A moment bootstrap for the t–J model on the dice lattice at n = 1/2

Spin-½ electrons move on an infinite two-dimensional lattice with sites A, B and C in each cell, and the operators c are projected so that no site is doubly occupied. Each cell's bonds, with the far end's cell offset in brackets, are A–B, B–A(1,0), C–A(1,0), B–A(0,1), C–A(0,1), C–A(1,1). Coordination numbers are 6 for A, and 3 for B and C.

  H = Σ_bonds [−t T_ij + J(S_i·S_j − (1/4) n_i n_j)],

with T_ij = Σ_σ (c†_iσ c_jσ + h.c.), n_i = n_i↑ + n_i↓ and S_i the spin at i. Here t = 1 and J = 1. There are n = 1/2 electrons per site, or 3/2 per cell, and e is the ground-state energy per site. Which families of operators raise the lower bound on e most?

Bounds on e are rounded outwards (lower ones down, upper ones up), and a tiny safety margin can shift even round values. Gaps and percentages come from the rounded bounds.

For any operators O_a, the matrix ⟨O_a† O_b⟩ is positive semidefinite. The expectation values (moments) of a ground state averaged over the symmetries of H obey this. So the least energy of all symmetric moments that do, and that have the given density, is a lower bound, which a sum of squares certifies. Sites are named by position, so B10 is site B of cell (1,0). The equations of motion
  [c↑(A11), H] = −[c↑(C00) + c↑(B01) + c↑(C01) + c↑(B10) + c↑(C10) + c↑(B11)] − 0.25 [n(C00) + n(B01) + n(C01) + n(B10) + n(C10) + n(B11)] c↑(A11) + 0.5([S(C00) + S(B01) + S(C01) + S(B10) + S(C10) + S(B11)]·σ c(A11))↑ + 0.5 n(A11) [c↑(C00) + c↑(B01) + c↑(C01) + c↑(B10) + c↑(C10) + c↑(B11)] − (S(A11)·σ [c(C00) + c(B01) + c(C01) + c(B10) + c(C10) + c(B11)])↑,
  [c↑(B00), H] = −[c↑(A00) + c↑(A01) + c↑(A10)] − 0.25 [n(A00) + n(A01) + n(A10)] c↑(B00) + 0.5([S(A00) + S(A01) + S(A10)]·σ c(B00))↑ + 0.5 n(B00) [c↑(A00) + c↑(A01) + c↑(A10)] − (S(B00)·σ [c(A00) + c(A01) + c(A10)])↑
suggest which O to try, with σ the Pauli matrices.

Positive density matrices on single bonds, kept throughout, give e ≥ −2.0001. At that optimum the amplitudes g = ⟨c†_i↑ c_j↑⟩ around site A have Σg² = 6 × 0.250² ≈ 0.375, above Pauli's limit ⟨n↑⟩(1 − ⟨n↑⟩) = 0.250 × 0.750 ≈ 0.188. Operators are taken from windows: those of radius 0 to 3, counted in bonds, around the site B00 hold 1, 4, 16 and 25 sites. Taking as O every c_i and c†_i in the largest window gives −1.5891. That optimum has Σg² = 6 × 0.139² ≈ 0.116. The site is empty, spin up or spin down with probabilities 0.375, 0.3125 and 0.3125, and Cauchy–Schwarz limits Σg² to 0.375 × 0.3125 ≈ 0.117. With windows of radius 0, 1, 2 and 3 this bound is −2.0001, −1.8177, −1.6040 and −1.5891.

Upper bounds come from trial states. Uncorrelated sites, filled at random, have energy −0.125. A Fermi sea with one fixed spin direction on each site in a doubled cell (a net spin of 0.08 per site, densities that differ by up to 0.80 on equivalent sites) gives e ≤ −0.7775. Separate strips holding 8/9 of the bonds, in matrix-product states of bond dimension 120, give e ≤ −0.9873. A gap is the distance from a lower bound to −0.9873, relative to the energy −0.125 + 0.9873 = 0.8623 gained over the uncorrelated sites.

Each round now tries every remaining family and keeps the best. One-site operators fill the window of radius 3, and the others that of radius 2, which has 18 bonds. Here a pair i, j is a bond; a triple i, j, k is any three connected sites; l is two bonds from i; ñ_i = n_i − 2/3. Adjoints and all spin components are included. The 5-site ρ is the density matrix of the sites B00 C00 A01 B01 A10. A ground state also has ⟨[H, O]⟩ = 0, which is tried for number-conserving O of low degree whose equation needs no new moments. Trials above a size limit were skipped. Each entry is the rise of the rounded lower bound, in percent of the distance 0.6018 from −1.5891 to the upper bound, and 0 stands for anything under 0.05.
family | new moments at first | round 1 | round 2 | round 3 | round 4
{n_i, S_i, c†_i c_j} | 131 | 16.2 | 1.7 | 1.4 | 0
c_i c_j | 30 | 0 | 0 | 0 | 0
ñ_i c_j | 93 | 13.5 | 3.5 | 2.8 | kept
S_i c_j | 134 | 59.2 | kept | kept | kept
S_i S_j | 40 | 6.8 | 0 | 0 | 0
ñ_i ñ_j | 19 | 0 | 0 | 0 | 0
ñ_i ñ_j c_k | 1054 | 0 | 0.4 | not tried | not tried
c_i c_j c_k | 646 | 0 | 0 | not tried | not tried
c†_i c_l | 300 | 0 | 0 | 0 | not tried
S_i c_l | 622 | 0.2 | 6.6 | kept | kept
5-site ρ | 492 | 41.0 | 5.5 | 1.7 | not tried
⟨[H, O]⟩ = 0 | 0 | no equations | no equations | 0 | 0.2
Once S_i c_j is in, the gain from S_i c_l grows from 0.2% to 6.6%. Most of what 5-site ρ offered in round 1 is also supplied by S_i c_j. Most of what {n_i, S_i, c†_i c_j} offered in round 1 is also supplied by S_i c_j.

In the ladder each row adds to those above it. The last columns are some uncertified means at one optimum. Sums and limits use their unrounded values.
added | moments | largest matrix | seconds for this solve alone | lower bound | gap | T_ij | S_i·S_j | n_i n_j | Σg² | its Cauchy–Schwarz limit
bonds only | 5 | 2 | <0.1 | −2.0001 | 117% | 1.000 | −0.0001 | 0.0001 | 0.375 | 0.125
c_i | 22 | 25 | <0.1 | −1.5891 | 70% | 0.557 | −0.178 | 0.237 | 0.116 | 0.117
S_i c_j | 156 | 61 | 0.3 | −1.2329 | 28% | 0.427 | −0.117 | 0.290 | 0.068 | 0.120
S_i c_l | 1108 | 157 | 9 | −1.1931 | 24% | 0.436 | −0.088 | 0.290 | 0.071 | 0.120
ñ_i c_j | 1439 | 193 | 13 | −1.1762 | 22% | 0.437 | −0.088 | 0.253 | 0.072 | 0.119
⟨[H, O]⟩ = 0 | 1439 | 193 | 15 | −1.1749 | 22% | 0.436 | −0.088 | 0.255 | 0.071 | 0.120

From the bound −1.1749 after round 4, leaving out S_i c_j costs 0.3270; c_i costs 0.1999; S_i c_l costs 0.0368; ñ_i c_j costs 0.0182; ⟨[H, O]⟩ = 0 costs 0.0013.

The gap 0.1876 of the best bound splits among the terms of H by the difference of their uncertified means:
term | coefficient per site | mean in the bound | in the best trial state | part of the gap
T_ij | −2 | 0.436 | 0.376 | 0.120
S_i·S_j | 2 | −0.088 | −0.058 | 0.060
n_i n_j | −0.5 | 0.255 | 0.239 | 0.008

Result: −1.1749 ≤ e ≤ −0.9873, a gap of 22%. The best mean-field energy found, −0.7775, is too high by 0.2098 to 0.3974.